A spin-4 Bose gas with collision energies 0, 2, 2, 5, 1: bounds for all particle numbers

N bosons of spin f = 4 share one spatial mode, so each has 9 states. With n_F the number of pairs of total spin F = 0, 2, 4, 6, 8,
H = 2 n₂ + 2 n₄ + 5 n₆ + n₈.
Bound the ground-state energy E_N for every N, and the energy per pair e = lim 2E_N/N².

After allowing for any numerical error, bounds are rounded outwards (lower ones down, upper ones up). Gaps and percentages come from the printed numbers.

The energy per pair is linear in the fractions x_F of pairs with each F, and any condensate bounds it from above. In one Zeeman state the x_F are squared Clebsch–Gordan coefficients, and the energies are about 1 for |4⟩, 2.867 for |3⟩, 2.333 for |2⟩, 2.245 for |1⟩ and 2.003 for |0⟩. The lowest has x = (0, 0, 0, 0, 1). Among all superpositions of two Zeeman states, the following have the two lowest interior minima. The state √p |1⟩ + √(1 − p) |−1⟩ has at most (321/143) p² + (321/143) (1 − p)² + 2.142502 p(1 − p), which is at most 1.65801 at p = 1/2. The state √p |2⟩ + √(1 − p) |0⟩ has (1668/715) p² + (2578/1287) (1 − p)² + (432/143) p(1 − p), which is at most 1.81857 at p = 3/8. A search over all 9 amplitudes finds nothing below the best of these, so e ≤ 1.00000, with x ≈ (0, 0, 0, 0, 1.000).

For k = 1, …, 8, the rank-k multipole's square, N + 2 Σ R_k(F) n_F with the 6j symbol R_k(F) = 9{4 4 F; 4 4 k}, isn't negative. So G_k = Σ R_k(F) x_F ≥ −1/(N − 1), which tends to 0. Minimizing over the x_F under such conditions bounds e from below. Start from e ≥ 0 at x₀ = 1, and each time impose the violated one that gains most. Bounds come from the unrounded minima.
1. G₇ = (−1430 x₀ + 364 x₂ + 560 x₄ + 76 x₆ + x₈)/1430 is −1 there. Imposing G₇ ≥ 0 gives e ≥ 0.99930, at x₀ ≈ 0.001 and x₈ ≈ 0.999. In its place, G₅ (which was −1.0) would give 0.97278, G₃ (which was −1.0) would give 0.79710 and G₁ (which was −1.0) would give 0.55555.
All 8 now hold. As Σ x_F = 1,
2 x₂ + 2 x₄ + 5 x₆ + x₈ = 1430/1431 + (1430/1431) G₇ + (356/477) x₂ + (872/1431) x₄ + (1883/477) x₆,
so for every N, (1430/1431) N(N − 1) − (1430/1431) N ≤ 2E_N ≤ N(N − 1).

Unrounded, the best condensate has G₁ ≈ 0.80, G₂ ≈ 0.51, G₃ ≈ 0.25, G₄ ≈ 0.098, G₅ ≈ 0.028, G₆ ≈ 0.0056, G₇ ≈ 0.00070, G₈ ≈ 4.1×10⁻⁵. Its excess of 0.0007 over 0.9993 comes from the certificate's terms (multiplier times value in the unrounded state), led by (1430/1431)·0.000699 for G₇ (100%).

Any q of the bosons have at least the q-particle ground energy, so that energy per pair also bounds e. It can be taken for the plain H, or after subtracting the best multiples of the G_k.
q | levels | e ≥, plain | e ≥, with G_k | gap | time
2 | 5 | 0.00000 | 0.99930 | 0.048% | <1 ms
3 | 13 | 0.99999 | 0.99999 | 0.00069% | 30 ms
4 | 33 | 0.99999 | 0.99999 | 0.00069% | 50 ms
6 | 151 | 0.99999 | 0.99999 | 0.00069% | 60 ms
8 | 526 | 0.99999 | 0.99999 | 0.00069% | 0.3 s
Gaps are shares of 22/9 − 1.00000, the gain over the mean pair energy. So 0.99999 ≤ e ≤ 1.00000, with the lower bound from the row q = 3, whose own certificate isn't printed.

At finite N, the bounds on E_N are:
N | ≥ (same certificate) | ≥ (linear program at this N) | ≤ (diagonalization) | ≤ (condensate)
6 | 11.9 | 11.9 | 15.0 | 15.0
8 | 23.9 | 23.9 | 28.0 | 28.0
9 | 31.4 | 31.4 | 36.0 | 36.0
12 | 59.9 | 59.9 | 66.0 | 66.0
16 | 111.9 | 111.9 | 120.0 | 120.0